Beyond T2 with three-electron density matrices: nitrobenzene (C₆H₅NO₂), (6e, 6o)

The model geometry is planar C2v, with these bond lengths in Å: each N–O 1.21; C1–N 1.44; C1–C2, C1–C6 1.39; C2–C3, C5–C6 1.38; C3–C4, C4–C5 1.39; C2–H1, C6–H5 1.08; C3–H2, C5–H4 1.08; C4–H3 1.08. Angles: C2–C1–N 119°, O1–N–C1 118°, C3–C2–C1 119°, H1–C2–C1 119°, H2–C3–C2 120°. H is the Coulomb Hamiltonian of 6 electrons in the 6 natural orbitals of a ¹A₁ CASSCF/6-31G solution, with 29 inner orbitals (16 a₁, 2 b₁, 11 b₂) kept full. This finite model is defined by its integrals in double precision, and its lower bounds say nothing about the continuum.

Orbitals (C2v labels; main atomic weights):
1 (b₁): π(C1–C2, C1–C6); C1 2p 51%, C2/C6 2p 35%
2 (a₂): π(C2–C3, C5–C6); C2/C6 2p 51%, C3/C5 2p 49%
3 (a₂): nonbonding π; O 2p 100%
4 (b₁): π*(N–O); O 2p 56%, N 2p 33%
5 (a₂): π*(C2–C3, C5–C6); C3/C5 2p 50%, C2/C6 2p 49%
6 (b₁): π*(C–N, C–C); C1 2p 44%, C2/C6 2p 35%

The determinant Φ with occupations |222000⟩ lies at −433.9632 hartree. E is H's lowest singlet eigenvalue, in millihartree (mEh) from there, and −E will be called the correlation energy. How much of the gap that the two-electron conditions leave do the four three-electron conditions close, and which of them matter?

Energy bounds are rounded outwards (lower ones down, upper ones up). The gaps and percentages that follow come from the printed numbers.

⟨H⟩ is linear in the one- and two-electron density matrices (the moments), so its minimum under conditions that every state obeys is a lower bound, here certified in interval arithmetic. The minimizing moments are called the optimum. With annihilators a, occupations n = a†a and their total N, ⟨B†B⟩ ≥ 0 for any linear combination B of monomials aa (D), a†a† (Q) or a†a (G). For aaa (T1) or a†aa (T2), the three-electron terms cancel in ⟨B†B + BB†⟩ ≥ 0. The moments are spin-invariant, and obey the sum rules ⟨X(N − 6)⟩ = ⟨XS_z⟩ = 0 for X = 1 or a†a.

Full CI (92 ¹A₁ functions) gives a state Ψ with the leading weights |222000⟩ 0.858, |220200⟩ 0.075, |112011⟩ 0.017, |202020⟩ 0.017, |022002⟩ 0.015, |112110⟩ 0.0031. Ψ proves E ≤ −101.6479 and is numerically exact, so a lower bound's gap to that is its own slack. With two-electron moments alone:
conditions | E ≥ | gap | gap over −E | seconds
DQG | −105.93 | 4.2821 | 4.2% | 0.2
DQG+T1 | −102.346 | 0.6981 | 0.69% | 0.3
DQG+T1+T2 | −101.7333 | 0.0854 | 0.084% | 1.2

T1 and T2 each ask only that a sum of two squares be positive. With three-electron moments as further unknowns, each square can be held positive alone: ⟨B†B⟩ ≥ 0 for B of type aaa (D3) and a†a†a† (Q3), which add up to T1, and a†aa (E3) and a†a†a (F3), which add up to T2. The sum rules, now also with X = a†a†aa, tie the 20 electron triples to the 15 pairs. The unknowns grow from 201 to 1,571, and the new conditions are matrices of these sizes, by spatial symmetry.
operators | a₂ | b₁
D3, Q3, spin 1/2 | 35 | 35
D3, Q3, spin 3/2 | 10 | 10
E3, F3, spin 1/2 | 108 | 108
E3, F3, spin 3/2 | 45 | 45

Each line below adds some of them to DQG+T1+T2. An eigenvalue is the least value of a condition's mean square over B with coefficients of norm 1, and the last column has those below −10⁻⁵ of the conditions left out, at the optimum found. That optimum is uncertified. Its three-electron moments do not enter ⟨H⟩ and need not be unique, so one violated inequality can sometimes be mended at no cost, even where the whole condition cannot.
added | E ≥ | gap over −E | share of the DQG+T1+T2 gap closed | seconds | eigenvalues
D3 and Q3 | −101.7229 | 0.074% | 12% | 6.0 | E3 −0.0016, F3 −0.0018
E3 | −101.6619 | 0.014% | 84% | 8.8 | Q3 −0.00032, F3 −0.00044
F3 | −101.6591 | 0.011% | 87% | 6.3 | D3 −0.00008, E3 −0.00013
E3 and F3 | −101.6502 | 0.0023% | 97% | 6.6 | –
all four | −101.6498 | 0.0019% | 98% | 6.7 | –

With D3 and Q3, the optimum violates F3, for example on orbitals 1 [π(C1–C2, C1–C6)] and 3 [nonbonding π]. For B = a†₁↑a†₃↑a₃↓, B†B = (1−n₁↑)(1−n₃↑)n₃↓ = n₃↓ − n₁↑n₃↓ − n₃↑n₃↓ + n₁↑n₃↑n₃↓ has the mean 0.00001 in Ψ, but −0.00011 in that optimum. T2 lets this pass, because the optimum's ⟨BB†⟩ is about 0.00023, which makes up for it. Imposing this inequality alone gives E ≥ −101.7226, closing 0.4% of the gap of that rung.

The optima can be compared with Ψ. In this selection, n with no arrow counts both spins, and S is an orbital's spin.
rounded mean of | Ψ | all four | DQG+T1+T2 | DQG
n₁ | 1.935 | 1.935 | 1.934 | 1.927
n₂ | 1.934 | 1.934 | 1.933 | 1.924
n₃ | 1.835 | 1.835 | 1.835 | 1.833
n₄ | 0.169 | 0.169 | 0.170 | 0.173
n₅ | 0.065 | 0.065 | 0.065 | 0.074
n₆ | 0.062 | 0.062 | 0.063 | 0.069
a†₄↑a†₄↓a₃↓a₃↑ | −0.269 | −0.269 | −0.269 | −0.269
a†₅↑a†₅↓a₂↓a₂↑ | −0.137 | −0.137 | −0.137 | −0.148
a†₆↑a†₆↓a₁↓a₁↑ | −0.127 | −0.127 | −0.128 | −0.148
S₁·S₅ | −0.015 | −0.015 | −0.015 | −0.017
S₂·S₆ | −0.013 | −0.013 | −0.014 | −0.013

So −101.6498 ≤ E ≤ −101.6479. The three-electron conditions divide the gap by about 0.0854/0.0019 = 45, for 5.6 times the run time.